Sum-rule bounds on the π polarizability of phospholide

Phospholide, C₄H₄P⁻, is the planar ring P–CH–CH–CH–CH, numbered 1 to 5 in that order. The ring atoms lie on a circle in the yz plane, with z pointing from its centre to P1 and numbers increasing from +z towards +y, and outside bonds are radial. Its bonds, and their symmetric copies, are P1–C2 = 1.77, C2–C3 = 1.41, C3–C4 = 1.41 and C–H = 1.09 Å. Ĥ is the Coulomb Hamiltonian of 6 π electrons (38 more are frozen) in 5 orbitals: π₁² π₂² π₃² of Hartree–Fock (RHF) in cc-pVDZ, and the 2 virtual π combinations closest to the STO-3G space. Its rounded integrals define a finite-basis problem, not the continuum one. Energies are in Eh, with totals counted from E(RHF) = −494.510 Eh. The Fock levels are π₁ −0.271 (26% each on C3 and C4), π₂ −0.097 (37% each on C2 and C5), π₃ −0.058 (55% on P1), π₄ 0.465 (32% on P1) and π₅ 0.565 (37% each on C3 and C4). Percentages are uncertified weights of orbitals on atoms and, below, of vectors in excitations i → a of the RHF determinant (only the largest are listed).

ψ is the lowest of 28 ¹A₁ states (in C₂v). An excited state n, at ω above it, has strength s = |⟨n|Z|ψ⟩|², where Z sums the electrons' coordinates. Bound α_zz = 2Σs/ω, and likewise α_yy, in atomic units, from the sums m_k = Σsωᵏ, which are expectation values in ψ, and a sharp floor under ω. Bounds are rounded outwards. Widths are taken from the printed bounds; other table entries, intermediate steps and diagnostics use unrounded values.

Z takes ψ into 27 excited ¹A₁ states, as 61% π₃ → π₄ and 31% π₂ → π₅. The lowest (72% π₃ → π₄) has ω ≥ Δ = 0.293. Both ψ and Δ come from an untimed diagonalization, and are then verified. The sums are m₀ = 4.53654, m₁ = 1.80518, m₂ = 0.765172 and m₃ = 0.350077. Putting every ω at Δ gives Unsöld's α_zz ≤ 2m₀/Δ = 9.0731/0.293 ≈ 31.0. The mean is a₁ = m₁/m₀ = 0.39792, so by convexity α_zz ≥ 9.0731/0.39792 ≈ 22.8. With the variance b₁² = m₂/m₀ − a₁² ≈ 0.01033, the worst case is a 2×2 matrix with elements a₁, b₁ and a* that has one level at Δ. That needs a* = 0.293 + 0.01033/(0.39792 − 0.293) ≈ 0.391, so α_zz ≤ 9.0731/(0.39792 − 0.01033/0.3914) ≈ 24.5. From m₃ the true element is a₂ ≈ 0.5753, and 9.0731/(0.39792 − 0.01033/0.5753) ≈ 23.87 is a lower bound again. In general the sums through m_2k fix k Lanczos steps, and α_zz = 2m₀/(a₁ − b₁²/(a₂ − b₂²/…)). As the derivatives of 1/ω alternate in sign, this is too low when cut off after a_k (Gauss), and too high when closed by the a* that puts a pole at Δ (Radau):
k | a_k | b_k | a* | α_zz ≥ | ≤ | width/middle
1 | 0.3979 | 0.1016 | 0.3914 | 22.8 | 24.5 | 7.2%
2 | 0.5753 | 0.2340 | 0.5908 | 23.87 | 24.10 | 0.96%
3 | 0.8464 | 0.3305 | 0.7203 | 24.022 | 24.060 | 0.16%
4 | 0.9459 | 0.3802 | 0.9338 | 24.0486 | 24.0551 | 0.027%

The 4 steps take 0.5 ms. At k = 2, Gauss puts the rounded strengths 3.760 at 0.352 and 0.777 at 0.621, and Radau 1.665 at 0.293, 2.746 at 0.442 and 0.125 at 0.829. The uncertified spectrum's main lines are 1.35 at 0.293 (72% π₃ → π₄), 2.05 at 0.391 (38% π₂ → π₅) and 0.856 at 0.490 (52% π₁ → π₄). Radau's pole at Δ gives 47% of its bound, and the real level 38% of α_zz. The upper side has 20% of the unrounded slack. The oscillator strengths sum to 2m₁ = 3.61, against 6 active electrons.

Y takes ψ into 22 excited ¹B₂ states, as 55% π₂ → π₄ and 38% π₃ → π₅. The lowest (50% π₂ → π₄) has ω ≥ Δ = 0.333. Here m₀ = 3.941, so α_yy ≤ 7.882/0.333 ≈ 23.7, and then:
k | a_k | b_k | a* | α_yy ≥ | ≤ | width/middle
1 | 0.4244 | 0.07016 | 0.3868 | 18.57 | 19.15 | 3.1%
2 | 0.7611 | 0.2003 | 0.4402 | 18.858 | 18.899 | 0.22%
3 | 0.8993 | 0.3673 | 0.6269 | 18.8766 | 18.8829 | 0.033%

By each table's last row, the difference α_zz − α_yy lies in [5.1657, 5.1785], and its sign is settled at k = 1. At a frequency ν < 0.293, 2/ω becomes 1/(ω − ν) + 1/(ω + ν). At k = 4, the ν² coefficient of α_zz lies in [191.8, 193.0], and α_zz(ν) in:
ν | k = 1 | k = 2 | k = 4
0.088 | [23.9, 26.3] | [25.35, 25.75] | [25.646, 25.665]
0.18 | [28.6, 35.0] | [31.6, 33.5] | [32.92, 33.12]
0.26 | [39.7, 83.6] | [50.1, 72.9] | [61.8, 68.6]